Gap of a frustration-free condensate with 4 modes

N bosons with annihilators a, b, c, d have the Hamiltonian H/N, where H = 2B₁†B₁ + B₂†B₂ + B₃†B₃ and
B₁ = ac − b²
B₂ = ad − 2bc
B₃ = bd − 2c²
Bound the least nonzero level Δ as N → ∞.

All bounds are rounded outwards (lower ones down, upper ones up). The percentage width comes from the printed bounds.

H is a sum of positive terms hᵢⱼ, one for each pair of particles. On monomials in the creation operators it acts by differentiation, and is an integer matrix. It conserves n(b) + 2n(c) + 3n(d). Two particles: H = [[2,−4], [−2,4]] on ac,b²; H = [[1,−2], [−2,4]] on ad,bc; H = [[1,−4], [−2,8]] on bd,c²; and H = 0 on any other pair. So a pair term has norm 9.

Upper bounds. A condensate φ on which every B vanishes has zero energy. Move one boson to an eigenvector of the weighted sum of ∇B∇Bᵀ/|φ|². That state is an eigenstate of H/N up to an error of order 1/√N, so each nonzero eigenvalue x is at least Δ. A search for condensates with low x gave these examples. By amplitudes a:b:c:d,
1:0:0:0 has [[0,0,0,0], [0,0,0,0], [0,0,2,0], [0,0,0,1]], x²(x − 1)(x − 2) = 0, so Δ ≤ 1.
0:0:0:1 has [[1,0,0,0], [0,1,0,0], [0,0,0,0], [0,0,0,0]], x²(x − 1)² = 0, so Δ ≤ 1.
32:8:2:1 has [[9,−68,112,32], [−68,529,−968,−120], [112,−968,2368,−576], [32,−120,−576,1088]]/1093, x²(1194649x² − 4365442x + 3139081) = 0, so Δ ≤ 0.9842.
1:1:1:2 has [[6,−8,−2,2], [−8,16,−8,0], [−2,−8,22,−6], [2,0,−6,2]]/7, x²(49x² − 322x + 496) = 0, so Δ ≤ (23 − √33)/7 ≤ 2.466.
1:2:4:16 has [[288,−160,−56,16], [−160,352,−232,24], [−56,−232,274,−36], [16,24,−36,5]]/277, x²(76729x² − 254563x + 196618) = 0, so Δ ≤ 1.224.

Lower bounds. H² sums products of pair terms that coincide (≥ 0), share one particle (T) or are disjoint (R ≥ 0). If T + tR ≥ κH for n particles and some fixed t, averaging over the n-subsets of N particles gives T + tR(n − 3)/(N − 3) ≥ κH(N − 2)/(n − 2). For large N the left side is at most H², so Δ ≥ κ/(n − 2). For n = 3, κ is the least generalized eigenvalue away from the zero mode. On the classes of connected states on which H acts:
a²c,ab²: H = [[4,−4], [−4,4]], T = [[8,−8], [−8,8]], κ = 2
a²d,abc,b³: H = [[2,−2,0], [−4,6,−12], [0,−2,12]], T = [[2,−6,24], [−12,36,−144], [8,−24,96]], κ(κ − 9) = 0, κ = 0
abd,ac²,b²c: H = [[2,−4,−4], [−2,12,−4], [−2,−4,12]], T = [[6,−4,−20], [−2,72,−64], [−10,−64,104]], 2κ² − 25κ + 53 = 0, κ = (25 − √201)/4
acd,b²d,bc²: H = [[3,−4,−4], [−2,6,−4], [−2,−4,16]], T = [[8,4,−40], [2,18,−44], [−20,−44,168]], 5κ² − 59κ + 68 = 0, κ = (59 − √2121)/10
ad²,bcd,c³: H = [[2,−2,0], [−4,5,−12], [0,−2,24]], T = [[2,−4,24], [−8,28,−240], [8,−40,384]], κ² − 17κ + 12 = 0, κ = (17 − √241)/2
bd²,c²d: H = [[2,−4], [−4,8]], T = [[2,−4], [−4,8]], κ = 1
That proves nothing.
For n = 4, t = 1, κ is the least generalized eigenvalue away from the zero mode. On the classes of connected states on which H acts:
a³c,a²b²: H = [[6,−4], [−6,4]], T + R = [[24,−16], [−24,16]], κ = 4
a³d,a²bc,ab³: H = [[3,−2,0], [−6,8,−12], [0,−4,12]], T + R = [[6,−12,24], [−36,80,−168], [24,−56,120]], κ² − 12κ + 4 = 0, κ = 6 − 4√2
a²bd,a²c²,ab²c,b⁴: H = [[3,−4,−4,0], [−2,16,−4,0], [−4,−8,14,−24], [0,0,−2,24]], T + R = [[14,−8,−32,96], [−4,176,−88,96], [−32,−176,216,−768], [8,16,−64,480]], 5κ³ − 190κ² + 1984κ − 5200 = 0, κ = 3.977
a²cd,ab²d,abc²,b³c: H = [[6,−4,−4,0], [−4,7,−4,−6], [−4,−4,20,−12], [0,−2,−4,24]], T + R = [[34,−12,−68,72], [−12,46,−32,−108], [−68,−32,344,−432], [24,−36,−144,504]], 23κ³ − 887κ² + 9118κ − 23592 = 0, κ = 3.949
a²d²,abcd,ac³,b³d,b²c²: H = [[4,−2,0,0,0], [−8,8,−12,−12,−8], [0,−2,30,0,−4], [0,−2,0,15,−4], [0,−2,−6,−6,28]], T + R = [[12,−14,24,24,16], [−56,98,−300,−156,−152], [16,−50,696,48,−192], [16,−26,48,174,−120], [16,−38,−288,−180,672]], 20κ⁴ − 1179κ³ + 22393κ² − 146040κ + 172092 = 0, κ = 1.495
abd²,ac²d,b²cd,bc³: H = [[4,−4,−4,0], [−4,13,−4,−6], [−4,−4,14,−12], [0,−2,−4,36]], T + R = [[20,−16,−36,72], [−16,112,−44,−216], [−36,−44,194,−468], [24,−72,−156,1080]], 13κ³ − 596κ² + 6687κ − 18792 = 0, κ = 4.311
acd²,b²d²,bc²d,c⁴: H = [[4,−4,−4,0], [−2,8,−4,0], [−4,−8,17,−24], [0,0,−2,48]], T + R = [[18,8,−48,96], [4,44,−56,96], [−48,−112,264,−1344], [8,16,−112,1920]], 3κ³ − 164κ² + 1807κ − 3672 = 0, κ = 2.629
ad³,bcd²,c³d: H = [[3,−2,0], [−6,6,−12], [0,−4,24]], T + R = [[6,−8,24], [−24,58,−252], [24,−84,408]], κ² − 19κ + 26 = 0, κ = (19 − √257)/2
bd³,c²d²: H = [[3,−4], [−6,8]], T + R = [[6,−8], [−12,16]], κ = 2
So Δ ≥ 0.171.

Lower bounds on Δ as n grows. Knabe's version uses only the n-particle gap ε and the pair term's norm, and the other columns are κ/(n − 2):
n | largest matrix | gap ε of H ≥ | Knabe (ε − 9)/(n − 2) | t = 0 | t = 1 | t = 100 | seconds
3 | 3 | 5.101 | none | none | none | none | 0.02
4 | 5 | 5.479 | none | 0.171 | 0.171 | 0.171 | 0.05
5 | 6 | 6 | none | 0.282 | 0.282 | 0.282 | 0.06
7 | 10 | 7.282 | none | 0.423 | 0.423 | 0.423 | 0.1
10 | 18 | 9.534 | 0.0667 | 0.546 | 0.546 | 0.546 | 0.1
15 | 36 | 13.71 | 0.362 | 0.658 | 0.658 | 0.658 | 0.4
25 | 91 | 22.77 | 0.598 | 0.767 | 0.767 | 0.767 | 1

So 0.767 ≤ Δ ≤ 0.9842, a width of 22% of the upper bound. A worst state (uncertified) at n = 25, t = 100 has mean composition 95:1:<1:4%, against 94:6:<1:<1% for the best condensate above.